Onsager's bound for Os¹⁷⁺

In atomic units and in the continuum, 59 electrons around a fixed charge 76 have H = Σ (pᵢ²/2 − 76/rᵢ) + Σ 1/rᵢⱼ, with 1711 pairs. Bound the lowest energy E.

Final and intermediate bounds are rounded outwards (lower ones down, upper ones up), with their coefficients rounded in the safe direction. Gaps and percentages come from the printed numbers.

1. Bare shells. The repulsion is positive and can be dropped. The levels −2888/n², with 2n² places each, fill as 2, 8, 18, 31, so E ≥ −2888·(2 + 8/4 + 18/9 + 31/16) = −45847/2 ≥ −22930.

2. Screened shells. Let v = δ/(e^(δr) − 1). Lowering the centrifugal 1/r² to v² + δv makes −76v solvable (Eckart), with levels −(76/n − nδ/2)²/2 for all ℓ < n. Once n²δ ≥ 152 a level counts as 0, which is higher. Their filled sum is at least
S = −(76 − δ/2)² − 4(38 − δ)² − 9(76/3 − 3δ/2)² − (31/2)(19 − 2δ)² = −45847/2 + 2242δ − 173δ²/2.
A cloud with potential Q(1/r − v) turns p²/2 − 76/r into Q/76 of the screened operator plus 1 − Q/76 of the bare one, and each is filled separately.

3. Onsager's inequality. The kernel (1 − e^(−μr))/r < 1/r is positive definite, and completing its square about a potential u(r)/r with u(0) = 0 gives Σ 1/rᵢⱼ ≥ Σ u(rᵢ)/rᵢ − ½∫(u′² + u″²/μ²)dr − 59μ/2. For u = Q(1 − rv) the integral term is Q²(δ + δ³/(5μ²))(15 − π²)/36, and (15 − π²)/36 < 1/7. The best μ/δ is near (4Q²/2065)^(1/3). Here and below, the rows show the best Q from a scan of integers, and a few others.
Q = 29, μ = 1.2δ: E ≥ (29/76)S − (47/76)·22930 − (841/7 + 841/(35·1.2²) + 59·1.2/2)δ ≥ −22930 + 683.2δ − 33.01δ², at least −19400 for δ = 10.
Q = 44, μ = 1.6δ: E ≥ (11/19)S − (8/19)·22930 − (1936/7 + 1936/(35·1.6²) + 59·1.6/2)δ ≥ −22930 + 952.6δ − 50.08δ², at least −18410 for δ = 9.5.
Q = 59, μ = 1.9δ: E ≥ (59/76)S − (17/76)·22930 − (3481/7 + 3481/(35·1.9²) + 59·1.9/2)δ ≥ −22930 + 1159δ − 67.16δ², at least −17930 for δ = 8.6.
Q = 67, μ = 2.1δ: E ≥ (67/76)S − (9/76)·22930 − (4489/7 + 4489/(35·2.1²) + 59·2.1/2)δ ≥ −22930 + 1244δ − 76.26δ², at least −17860 for δ = 8.2.

4. A trial state. For this bound, take the filling 1s² 2p⁶ 2s² 3d¹⁰ 3s² 3p⁶ 4f¹⁴ 4s² 4p⁶ 4d⁹, which needn't be the atom's own. Average over determinants and drop exchange. By Newton's theorem each pair repels by at most ⟨1/r⟩ of its later member, so each subshell sees a point charge Z* and can be hydrogenic. Within a nodeless one there is a further factor 1 − C(4n, 2n)/16ⁿ, at most 5/8 for 1s, 0.73 for 2p, 0.78 for 3d and 0.81 for 4f. Some combination of hydrogenic 3d and 4d is orthogonal to the 3d already chosen, and serves as 4d with energy at most −Z*²/32; likewise for 2s, 3s, 3p, 4s and 4p.
1s²: Z* = 76 − 5/16 = 75.6875, energy −2·75.6875²/2 ≤ −5728
2p⁶: Z* = 76 − 2 − 2.5·0.73 = 72.175, energy −6·72.175²/8 ≤ −3906
2s²: Z* = 76 − 8 − 0.5 = 67.5, energy −2·67.5²/8 ≤ −1139
3d¹⁰: Z* = 76 − 10 − 4.5·0.78 = 62.49, energy −10·62.49²/18 ≤ −2169
3s²: Z* = 76 − 20 − 0.5 = 55.5, energy −2·55.5²/18 ≤ −342
3p⁶: Z* = 76 − 22 − 2.5 = 51.5, energy −6·51.5²/18 ≤ −884
4f¹⁴: Z* = 76 − 28 − 6.5·0.81 = 42.735, energy −14·42.735²/32 ≤ −798
4s²: Z* = 76 − 42 − 0.5 = 33.5, energy −2·33.5²/32 ≤ −70
4p⁶: Z* = 76 − 44 − 2.5 = 29.5, energy −6·29.5²/32 ≤ −163
4d⁹: Z* = 76 − 50 − 4 = 22, energy −9·22²/32 ≤ −136
The sum is −15335, and rounding up, E ≤ −15330.

Result: −17860 ≤ E ≤ −15330. Relative to the trial state's total binding, 15330, the gaps are 49.6% (no repulsion) and 16.5% (Onsager). Screening with Q = 67 closes 66.7% of the first gap.

Uncertified slack: at Q = 67 and δ = 8.2 the true one-particle levels are 1s² −2621, 2s² −477, 2p⁶ −472, 3s² −112, 3p⁶ −108, 3d¹⁰ −99, 4s² −21, 4p⁶ −18, 4d¹⁰ −12, 5s² −6.0, 5p⁶ −5.2, 5d⁵ −3.8. They sum to about −11222, against (67/76)S − (9/76)·22930 ≈ −11844, so step 2 loses 622. A numerical mean field with exchange gives −16189, which is 859 below the trial bound. That leaves 1049 of the gap 2530 to Onsager's step and that estimate's own error.

Second case. Onsager's bound for Rn²⁷⁺. 59 electrons around a fixed charge 86 have H = Σ (pᵢ²/2 − 86/rᵢ) + Σ 1/rᵢⱼ, with 1711 pairs.

1. Bare shells. The levels −3698/n², with 2n² places each, fill as 2, 8, 18, 31, so E ≥ −3698·(2 + 8/4 + 18/9 + 31/16) = −234823/8 ≥ −29360.

2. Screened shells. Their filled sum is at least
S = −(86 − δ/2)² − 4(43 − δ)² − 9(86/3 − 3δ/2)² − (31/2)(43/2 − 2δ)² = −234823/8 + 2537δ − 173δ²/2.

3. Onsager's inequality. The kernel (1 − e^(−μr))/r < 1/r is positive definite, and completing its square about a potential u(r)/r with u(0) = 0 gives Σ 1/rᵢⱼ ≥ Σ u(rᵢ)/rᵢ − ½∫(u′² + u″²/μ²)dr − 59μ/2. The best μ/δ is near (4Q²/2065)^(1/3).
Q = 29, μ = 1.2δ: E ≥ (29/86)S − (57/86)·29360 − (841/7 + 841/(35·1.2²) + 59·1.2/2)δ ≥ −29360 + 683.2δ − 29.17δ², at least −25370 for δ = 12.
Q = 44, μ = 1.6δ: E ≥ (22/43)S − (21/43)·29360 − (1936/7 + 1936/(35·1.6²) + 59·1.6/2)δ ≥ −29360 + 952.6δ − 44.26δ², at least −24240 for δ = 11.
Q = 59, μ = 1.9δ: E ≥ (59/86)S − (27/86)·29360 − (3481/7 + 3481/(35·1.9²) + 59·1.9/2)δ ≥ −29360 + 1159δ − 59.35δ², at least −23710 for δ = 9.8.
Q = 67, μ = 2.1δ: E ≥ (67/86)S − (19/86)·29360 − (4489/7 + 4489/(35·2.1²) + 59·2.1/2)δ ≥ −29360 + 1244δ − 67.39δ², at least −23620 for δ = 9.2.

4. A trial state.
1s²: Z* = 86 − 5/16 = 85.6875, energy −2·85.6875²/2 ≤ −7342
2p⁶: Z* = 86 − 2 − 2.5·0.73 = 82.175, energy −6·82.175²/8 ≤ −5064
2s²: Z* = 86 − 8 − 0.5 = 77.5, energy −2·77.5²/8 ≤ −1501
3d¹⁰: Z* = 86 − 10 − 4.5·0.78 = 72.49, energy −10·72.49²/18 ≤ −2919
3s²: Z* = 86 − 20 − 0.5 = 65.5, energy −2·65.5²/18 ≤ −476
3p⁶: Z* = 86 − 22 − 2.5 = 61.5, energy −6·61.5²/18 ≤ −1260
4f¹⁴: Z* = 86 − 28 − 6.5·0.81 = 52.735, energy −14·52.735²/32 ≤ −1216
4s²: Z* = 86 − 42 − 0.5 = 43.5, energy −2·43.5²/32 ≤ −118
4p⁶: Z* = 86 − 44 − 2.5 = 39.5, energy −6·39.5²/32 ≤ −292
4d⁹: Z* = 86 − 50 − 4 = 32, energy −9·32²/32 = −288
The sum is −20476, and rounding up, E ≤ −20470.

Result: −23620 ≤ E ≤ −20470. Relative to the trial state's total binding, 20470, the gaps are 43.4% (no repulsion) and 15.4% (Onsager). Screening with Q = 67 closes 64.6% of the first gap.

Uncertified slack: at Q = 67 and δ = 9.2 the true one-particle levels are 1s² −3398, 2s² −649, 2p⁶ −644, 3s² −176, 3p⁶ −171, 3d¹⁰ −161, 4s² −49, 4p⁶ −46, 4d¹⁰ −39, 4f¹³ −26. They sum to about −16048, against (67/86)S − (19/86)·29360 ≈ −16874, so step 2 loses 826. A numerical mean field with exchange gives −21554, which is 1084 below the trial bound. That leaves 1240 of the gap 3150 to Onsager's step and that estimate's own error.

Rescaling step 1 shows that a state with kinetic energy T has a nuclear attraction of at most 2√(29360T). In the state of energy E, T = −E ≥ 20470 by the virial theorem, and the repulsion is the attraction less 2T. That falls with T here, so ⟨Σ 1/rᵢⱼ⟩ ≤ 2√(29360·20470) − 2·20470 ≤ 8100.